The order of the low levels of BHe₂⁷⁺ (line, R = 0.5 bohr)

Two electrons move in the continuum around fixed nuclei: B, He(1) and He(2) lie on a line in that order, with spacing R, where R = 0.5. In atomic units Ĥ = h₁ + h₂ + 1/r₁₂, with h = −∇²/2 − 5/r_B − 2/r_He(1) − 2/r_He(2). Energies omit the nuclear repulsion, 4/0.5 + 10/0.5 + 10/1 = 38. The point group is C∞v, of whose rotations about the z axis only multiples of 45° are used to sort the states. Levels are numbered 1¹Σ⁺, 2¹Σ⁺, … in each sector. How much of their order can be proved?

Bounds are rounded outwards (lower ones down, upper ones up). Gaps come from the printed numbers.

The states of h below −1.93 are counted by the eigenvalues above 1 of its Birman–Schwinger kernel. Expanding that in 1950 Sturmians, with a bound on the rest, shows that eigenvalue number 31 is at most 0.975, so there are only 30: 10×σ + 6×π + 3×δ + φ. Gaussian orbitals |i⟩ approximate those, and 3×σ + 2×π more allow for correlation. Bounds on their residuals prove h ≥ Σ eᵢ|i⟩⟨i| − 1.93(1 − P), where P projects on all 37. These are the main ones used below, with their radius about the centre of charge, their mean inverse distance from each kind of centre (which shows where they sit) and their e:

orbital | √⟨r²⟩ | ⟨1/r_B⟩ | ⟨1/r_He(1)⟩ | ⟨1/r_He(2)⟩ | e
1σ | 0.435 | 4.85 | 2.30 | 1.11 | −18.783
2σ | 0.629 | 1.87 | 2.66 | 2.35 | −11.190
1π | 0.824 | 1.53 | 1.48 | 1.06 | −7.522
3σ | 1.09 | 1.39 | 1.35 | 1.04 | −6.537
4σ | 1.1 | 1.39 | 1.30 | 1.59 | −5.676
5σ | 1.5 | 0.91 | 1.00 | 0.92 | −4.567
2π | 1.3 | 0.98 | 1.00 | 1.02 | −4.565
1δ | 1.4 | 0.84 | 0.85 | 0.75 | −4.023
3π | 1.8 | 0.77 | 0.76 | 0.62 | −3.699
6σ | 2.2 | 0.70 | 0.69 | 0.56 | −3.305

Without repulsion a configuration has its bare energy, the sum of its e. A state with an electron outside P is only known to lie above −18.783 − 1.93 = −20.713, a ceiling on every bound from these orbitals. Bazley's projection restores part of the repulsion: by Cauchy–Schwarz, 1/r₁₂ is at least the operator that is (Q r₁₂ Q)⁻¹ on a set Q of configurations and 0 elsewhere, so that replacement lowers every level. Here Q holds all 1369 products, and the true Ĥ in the same space gives upper bounds (59 s). Each gap is relative to the level's distance below the one-electron ion at −18.781.

level | leading configuration (uncertified) | its bare energy | lower | upper | gap
1¹Σ⁺ | (1σ)² 98% | −18.783 − 18.783 = −37.566 | −34.913 | −34.643 | 1.7%
1³Σ⁺ | 1σ 2σ over 99% | −18.783 − 11.190 = −29.973 | −28.654 | −28.618 | 0.37%
2¹Σ⁺ | 1σ 2σ 97% | −18.783 − 11.190 = −29.973 | −28.282 | −28.116 | 1.8%
1³Π | 1σ 1π 99% | −18.783 − 7.522 = −26.305 | −25.024 | −24.989 | 0.56%
1¹Π | 1σ 1π 97% | −18.783 − 7.522 = −26.305 | −24.869 | −24.782 | 1.4%
2³Σ⁺ | 1σ 3σ 98% | −18.783 − 6.537 = −25.320 | −24.213 | −24.184 | 0.54%
3¹Σ⁺ | 1σ 3σ 96% | −18.783 − 6.537 = −25.320 | −24.067 | −23.981 | 1.7%
3³Σ⁺ | 1σ 4σ 98% | −18.783 − 5.676 = −24.459 | −23.447 | −23.400 | 1.0%
4¹Σ⁺ | 1σ 4σ 95% | −18.783 − 5.676 = −24.459 | −23.323 | −23.187 | 3.1%
4³Σ⁺ | 1σ 5σ 97% | −18.783 − 4.567 = −23.350 | −22.557 | −22.525 | 0.85%
5¹Σ⁺ | 1σ 5σ 96% | −18.783 − 4.567 = −23.350 | −22.536 | −22.484 | 1.4%
2³Π | 1σ 2π 97% | −18.783 − 4.565 = −23.348 | −22.471 | −22.435 | 0.99%
2¹Π | 1σ 2π 96% | −18.783 − 4.565 = −23.348 | −22.444 | −22.394 | 1.4%
1³Δ | 1σ 1δ 97% | −18.783 − 4.023 = −22.806 | −22.051 | −21.995 | 1.7%
1¹Δ | 1σ 1δ 97% | −18.783 − 4.023 = −22.806 | −22.049 | −21.987 | 1.9%
3³Π | 1σ 3π 97% | −18.783 − 3.699 = −22.482 | −21.798 | −21.774 | 0.80%
3¹Π | 1σ 3π 94% | −18.783 − 3.699 = −22.482 | −21.764 | −21.721 | 1.5%
5³Σ⁺ | 1σ 6σ 96% | −18.783 − 3.305 = −22.088 | −21.490 | −21.465 | 0.93%

The same calculation puts every other level at −21.454 or above, so exactly 5·1 + 4·2 + 5·3 + 4·6 = 52 states lie lower, counting each level's spin and spatial degeneracy. The proved order is 1¹Σ⁺ < 1³Σ⁺ < 2¹Σ⁺ < 1³Π < 1¹Π < 2³Σ⁺ < 3¹Σ⁺ < 3³Σ⁺ < 4¹Σ⁺ < {4³Σ⁺, 5¹Σ⁺} < {2³Π, 2¹Π} < {1³Δ, 1¹Δ} < 3³Π < 3¹Π < 5³Σ⁺, with overlapping enclosures in braces.

Separate Temple–Lehmann bounds with correlated Gaussians narrow 1¹Σ⁺ to [−34.6566215, −34.6565881], 1³Σ⁺ to [−28.620950, −28.620764] and 1³Π to [−24.993584, −24.992804].

Where one configuration makes up at least half of both a triplet and a singlet of the same symmetry, the best of these enclosures test Hund's rule. The means are those of the pure configuration in each spin:

configuration | levels | ⟨r₁₂⟩ | ⟨1/r₁₂⟩ | singlet − triplet | lower level
1σ 2σ | 1³Σ⁺, 2¹Σ⁺ | 0.841, 0.727 | 1.38, 1.94 | [0.338764, 0.504950] | triplet
1σ 1π | 1³Π, 1¹Π | 0.872, 0.800 | 1.36, 1.63 | [0.123804, 0.211584] | triplet
1σ 3σ | 2³Σ⁺, 3¹Σ⁺ | 1.03, 0.999 | 1.17, 1.42 | [0.117, 0.232] | triplet
1σ 4σ | 3³Σ⁺, 4¹Σ⁺ | 1.13, 1.11 | 1.08, 1.31 | [0.077, 0.260] | triplet
1σ 5σ | 4³Σ⁺, 5¹Σ⁺ | 1.43, 1.42 | 0.844, 0.898 | [−0.011, 0.073] | undecided
1σ 2π | 2³Π, 2¹Π | 1.27, 1.27 | 0.941, 0.995 | [−0.009, 0.077] | undecided
1σ 1δ | 1³Δ, 1¹Δ | 1.39, 1.38 | 0.839, 0.851 | [−0.054, 0.064] | undecided
1σ 3π | 3³Π, 3¹Π | 1.71, 1.70 | 0.729, 0.792 | [0.010, 0.077] | triplet